Quantum bond vibrations in a C₁₀H₁₀²⁻ skeleton with one four-membered ring

In a Su–Schrieffer–Heeger model without Coulomb terms, 12 π electrons in all, each of spin ½, move on 10 carbon atoms, bonded along 1–2–3–4–5–6–7–8–9–10, 5–8. The one-electron matrix h has −t on each of the 10 bonds, and each t is the coordinate of its own untruncated oscillator, with the potential (t − 1)²/κ and the quantum ω. In units of an unstrained bond's hopping, κ = 0.4 and ω = 0.05. Enclose the ground energy E, counted from the free oscillators' zero-point energy.

Bounds are rounded outwards (lower ones down, upper ones up), and both terms of a bond's energy are rounded so as to lower it. The tables' gaps come from the printed numbers.

At t = 1, det(x + h) = x²(x⁸ − 10x⁶ + 31x⁴ − 35x² + 12). The occupied Hückel levels are −2.313, −1.635, −1.166, −0.786, 0, 0, which before rounding give −11.799. A Lewis structure that doubles 1–2, 3–4, 5–8, 6–7, at t = 1.4, gives E ≤ −4·2.4 = −9.6.

At any geometry the electrons' energy is at least −tr|X| + 2μ, with X = h − μ, and tr|X| ≤ tr(A + XA⁻¹X)/2 for every matrix A > 0. That is quadratic in the t's, so H lies above a set of softened harmonic oscillators. For μ = 0 and a diagonal A, each atom adds −A/2. A bond gains −ct², with c the mean of 1/A on its two atoms, and its ground energy is −c/(1 − κc) + (ω/2)(√(1 − κc) − 1).
A = 1.8, as in McClelland's bound, gives E ≥ −10·0.9 − 10(0.7143 + 0.003) = −16.173. Better, take A = 1.4 on the two atoms with one bond, 1.8 on the six atoms with two bonds and 2.2 on the two atoms with three bonds:
two bonds of type 1–2: c = 40/63, 1 − κc = 47/63, energy −0.8511 − 0.0035
three bonds of type 2–2: c = 5/9, 1 − κc = 7/9, energy −0.7143 − 0.003
four bonds of type 2–3: c = 50/99, 1 − κc = 79/99, energy −0.633 − 0.0027
one bond of type 3–3: c = 5/11, 1 − κc = 9/11, energy −0.5556 − 0.0024
So E ≥ −(2·1.4 + 6·1.8 + 2·2.2)/2 − 2·0.8546 − 3·0.7173 − 4·0.6357 − 1·0.558 = −15.9619.

From above, relaxing the bonds to t = 1 + κp, with p the bond order, moves the levels to −2.78, −2.06, −1.51, −1.04, −0.01, 0.01, at an elastic cost of 1.485. From the unrounded levels, that determinant gives E ≤ −13.277, and mixing in states with one phonon and one electron–hole pair gives E ≤ −13.290 (20 ms). The unrounded levels' HOMO–LUMO gap goes from 0.786 to 1.028. The tables give upper minus lower bound relative to the upper bound's gain over Hückel, here 1.491. The choice A = |X|, with μ at the Fermi level, makes the inequality exact at one geometry. At the relaxed one its diagonal is 1.24, 1.74, 1.61, 1.64, 1.82, 1.49, 1.51, 1.79, 1.73, 1.24. The first two rows are worked above, and each later bound is a separate certificate with a full matrix A.
A | E ≥ | gap
a number | −16.173 | 193%
by number of bonds | −15.9619 | 179%
|X| with every t ≈ 1.24 | −13.377 | 5.8%
|X| at the relaxed geometry | −13.332 | 2.8%
optimized (30 ms) | −13.330 | 2.7%

At the relaxed geometry the comparison potential touches the true one and is convex, so for classical nuclei that geometry is the global minimum (to 10⁻⁶ in energy). The optimized A leaves frequencies of 0.65, 0.72, 0.75, 0.76, 0.78, 0.79, 0.82, 0.86, 0.87, 0.90 times ω. Against the determinant it loses 0.053, 0.84% of that in the potential's minimum and 99.16% in zero-point energy, while the phonon admixture gains 0.013. Uncertified:
bonds | Hückel p | relaxed t | mean t in the lower bound
1–2 | 0.82 | 1.34 | 1.33
2–3 | 0.54 | 1.20 | 1.20
3–4 | 0.66 | 1.27 | 1.27
4–5 | 0.63 | 1.25 | 1.25
5–6 | 0.44 | 1.17 | 1.17
5–8 | 0.36 | 1.14 | 1.14
6–7 | 0.63 | 1.26 | 1.26
7–8 | 0.47 | 1.19 | 1.19
8–9 | 0.56 | 1.22 | 1.21
9–10 | 0.80 | 1.33 | 1.32

one change | range of relaxed t | E ≥, relaxed A | E ≥, optimized A | E ≤ | gap
ω = 0.03 | as above | −13.310 | −13.309 | −13.285 | 1.6%
ω = 0.3 | as above | −13.603 | −13.583 | −13.345 | 15%
ω = 0.5 | as above | −13.820 | −13.773 | −13.380 | 25%
ω = 1 | as above | −14.363 | −14.218 | −13.446 | 47%
κ = 0.1 | 1.04 to 1.08 | −12.182 | −12.182 | −12.171 | 3.0%
κ = 0.2 | 1.07 to 1.17 | −12.565 | −12.565 | −12.543 | 3.0%
κ = 0.3 | 1.10 to 1.25 | −12.948 | −12.947 | −12.916 | 2.8%
κ = 1.2 | 1.38 to 2.06 | unstable | −16.422 | −16.299 | 2.7%
κ = 1.5 | 1.46 to 2.34 | unstable | −17.624 | −17.436 | 3.3%